Temple and Schur bounds for Mn₃Fe₂ as a triangular bipyramid

Sites 1, 2, 3 are Mn³⁺ (s = 2); sites 4, 5 are Fe³⁺ (s = 5/2). H = Σ J Sᵢ·Sⱼ over 9 bonds (model values, cm⁻¹):
J = 34 on 3–4
J = 30 on 1–4, 1–5, 2–4, 2–5, 3–5
J = −4 on 1–2, 1–3, 2–3
Bound E(S), the lowest energy of total spin S, and find the ground state's spin.

Bounds are rounded outwards (lower ones down, upper ones up), and the squared elements w and the terms of Schur's sum are rounded up. Errors and differences come from the printed numbers.

With S(…) summing spins, H is H₀ = −4 S₁·S₃ − 4 S(1,3)·S₂ + 30 S(1,2,3)·S(4,5) plus V = 4 S₃·S₄. If S(1,3), S(1,2,3) and S(4,5) have spins a, b and c, H₀ has Kambe's levels ε = −17 b(b+1) − 15 c(c+1) + 15 S(S+1) + 36. Also 4 S₃·S₄ ≥ −4×2×(5/2 + 1) = −28.

By Weyl, a sector's nth level is at least its nth ε − 28; ρ is this bound for n = 2. Its first Kambe state has ⟨H⟩ = η ≥ E, where each bond of V adds J × projection factors × the dot product of the groups it joins. V's squared elements w to other states follow from 6j symbols, and only nonzero ones are listed. Temple gives E ≥ η − Σw/(ρ − η) if η < ρ. The Schur complement gives E ≥ L if L < ρ and Σ w/(ε − 28 − L) ≤ η − L.

S = 1, 51 multiplets: (a, b, c) = (4, 6, 5) at ε = −1098, (3, 5, 5) at −894, (4, 5, 5) at −894, (3, 5, 4) at −744, …
  η = −1098 + 4×(1/3)×(1/2)×(−35) = −3364/3, between −1121.33334 and −1121.33333, and ρ = −922.
  To (3, 5, 5) at −894: w = 4²×65/264 < 3.9394
  To (4, 5, 5) at −894: w = 4²×65/792 < 1.3132
  To (3, 5, 4) at −744: w = 4²×65/44 < 23.637
  To (4, 5, 4) at −744: w = 4²×65/132 < 7.8788
  Temple: E ≥ −1121.33334 − 36.7684/199.33333 ≥ −1121.518.
  Schur: L = −1121.4499 works, as 3.9394/199.4499 + 1.3132/199.4499 + 23.637/349.4499 + 7.8788/349.4499 ≤ 0.01976 + 0.00659 + 0.06765 + 0.02255 = 0.11655 ≤ 0.11656.

S = 2, 75 multiplets: (a, b, c) = (4, 6, 5) at ε = −1038, (4, 6, 4) at −888, (3, 5, 5) at −834, (4, 5, 5) at −834, …
  η = −1038 + 4×(1/3)×(1/2)×(−33) = −1060, and ρ = −916.
  To (4, 6, 4) at −888: w = 4²×7/18 < 6.223
  To (3, 5, 5) at −834: w = 4²×63/88 < 11.46
  To (4, 5, 5) at −834: w = 4²×21/88 < 3.819
  To (3, 5, 4) at −684: w = 4²×91/66 < 22.07
  To (4, 5, 4) at −684: w = 4²×91/198 < 7.354
  Temple: E ≥ −1060 − 50.926/144 ≥ −1060.354.
  Schur: L = −1060.205 works, as 6.223/144.205 + 11.46/198.205 + 3.819/198.205 + 22.07/348.205 + 7.354/348.205 ≤ 0.0432 + 0.0579 + 0.0193 + 0.0634 + 0.0212 = 0.205 ≤ 0.205.

Diagonalization certifies −1121.444174 ≤ E(1) ≤ −1121.444173. Errors from that upper end, relative to η − E ≈ −1121.33333 + 1121.444173 = 0.110843, with Schur and Ritz keeping the lowest Kambe states exactly:
  Weyl: ≥ −1126 (4110%)
  Temple: ≥ −1121.518 (67%)
  1 state: ≥ −1121.4499 (5.2%), ≤ −1121.33333 (100%)
  3 states: ≥ −1121.4479 (3.4%), ≤ −1121.358 (78%)
  5 states: ≥ −1121.444177 (<0.01%), ≤ −1121.444106 (0.060%)
Second-order perturbation theory, −1121.33333 − 3.9394/204 − 1.3132/204 − 23.637/354 − 7.8788/354 ≈ −1121.4481, is too low by 3.5% of η − E.

For other spins Weyl gives E(3) ≥ −976 from (4, 6, 5), E(0) ≥ −952 from (3, 5, 5), E(4) ≥ −856 from (4, 6, 5), and no less for the rest. So S = 1 is lowest, by between −1060.205 + 1121.444173 = 61.239173 and −1060 + 1121.444174 = 61.444174 cm⁻¹.